The least nuclear charge that holds two bosons, one of charge −1 and one of charge −3

In the continuum, bosons of unit mass, one of charge −1 and one of charge −3, surround a fixed charge Z: H = Σ (pᵢ²/2 − Zqᵢ/rᵢ) + Σ qᵢqⱼ/rᵢⱼ, with qᵢ their charges' magnitudes. Bound Z*, the infimum of the Z at which the bottom E of its spectrum is an eigenvalue.

Bounds are rounded outwards (lower ones down, upper ones up). Gaps come from the printed bounds.

1. Lieb's argument. Let ψ be a normalizable ground state, and take the inner product of (H − E)ψ = 0 with rᵢψ, the weight being cut off far away if need be. The Hamiltonian without particle i is at least E, and the kinetic term is positive, as rp² + p²r > 0 by Hardy's inequality. So Σⱼ qᵢqⱼ⟨rᵢ/rᵢⱼ⟩ < Zqᵢ. Summed over any group, with rᵢ + rⱼ ≥ rᵢⱼ, this gives (Σq)² − Σq² < 2ZΣq.
All particles: Z > (4² − (1 + 9))/8 = 0.75

2. Adding the last particle. Multiply a lowest state of the others by e^(−ζr), whose normalized density has a potential nowhere above ζ. Symmetry needn't be imposed, as the lowest energy is always bosonic. The energy changes by at most ζ²/2 − (Z − 3)ζ for a charge −1 and ζ²/2 − 3(Z − 1)ζ for a charge −3. For Z > 3 each can be negative, so E lies below every threshold, and is an eigenvalue by the HVZ theorem.

Result: 0.75 ≤ Z* ≤ 3. The gap is 56.25% of the charge that makes it neutral, 4.

At Z = 5, the best ζ in step 2 shows that removal costs I ≥ 2²/2 for a charge −1 and 12²/2 for a charge −3. The Hamiltonian without particle i is then at least E + Iᵢ, and step 1 sharpens to Σ Iᵢ⟨rᵢ⟩ < ZΣq − Σ qᵢqⱼ, over pairs. That gives 2⟨r⟩₁ + 72⟨r⟩₃ < 5·4 − 3 = 17, where the subscript is q. So the mean radii are below 8.5 and 0.237.

Second case. Bosons of unit mass, one of charge −1 and two of charge −3, surround a fixed charge Z: H = Σ (pᵢ²/2 − Zqᵢ/rᵢ) + Σ qᵢqⱼ/rᵢⱼ, with qᵢ their charges' magnitudes.

1. Lieb's argument. Taking in more and more of the particles:
Charge −3: Z > (6² − 2·9)/12 = 1.5
All particles: Z > (7² − (1 + 2·9))/14 = 15/7 ≥ 2.14

2. Adding the last particle. The energy changes by at most ζ²/2 − (Z − 6)ζ for a charge −1 and ζ²/2 − 3(Z − 4)ζ for a charge −3. For Z > 6 each can be negative, so E lies below every threshold, and is an eigenvalue by the HVZ theorem.

Result: 2.14 ≤ Z* ≤ 6. Relative to the charge that makes it neutral, 7, the gaps are 64.3% (charge −3) and 55.1% (all particles).

At Z = 8, the best ζ in step 2 shows that removal costs I ≥ 2²/2 for a charge −1 and 12²/2 for a charge −3. That gives 2⟨r⟩₁ + 144⟨r⟩₃ < 8·7 − 15 = 41, where the subscript is q. So the mean radii are below 20.5 and 0.285.

Third case. Bosons of unit mass, two of charge −1 and four of charge −3, surround a fixed charge Z: H = Σ (pᵢ²/2 − Zqᵢ/rᵢ) + Σ qᵢqⱼ/rᵢⱼ, with qᵢ their charges' magnitudes.

1. Lieb's argument.
Charge −3: Z > (12² − 4·9)/24 = 4.5
All particles: Z > (14² − (2 + 4·9))/28 = 79/14 ≥ 5.64

2. Adding the last particle. The energy changes by at most ζ²/2 − (Z − 13)ζ for a charge −1 and ζ²/2 − 3(Z − 11)ζ for a charge −3. For Z > 13 each can be negative, so E lies below every threshold, and is an eigenvalue by the HVZ theorem.

Result: 5.64 ≤ Z* ≤ 13. Relative to the charge that makes it neutral, 14, the gaps are 60.7% (charge −3) and 52.6% (all particles).

At Z = 15, the best ζ in step 2 shows that removal costs I ≥ 2²/2 for a charge −1 and 12²/2 for a charge −3. That gives 4⟨r⟩₁ + 288⟨r⟩₃ < 15·14 − 79 = 131, where the subscript is q. So the mean radii are below 32.8 and 0.455.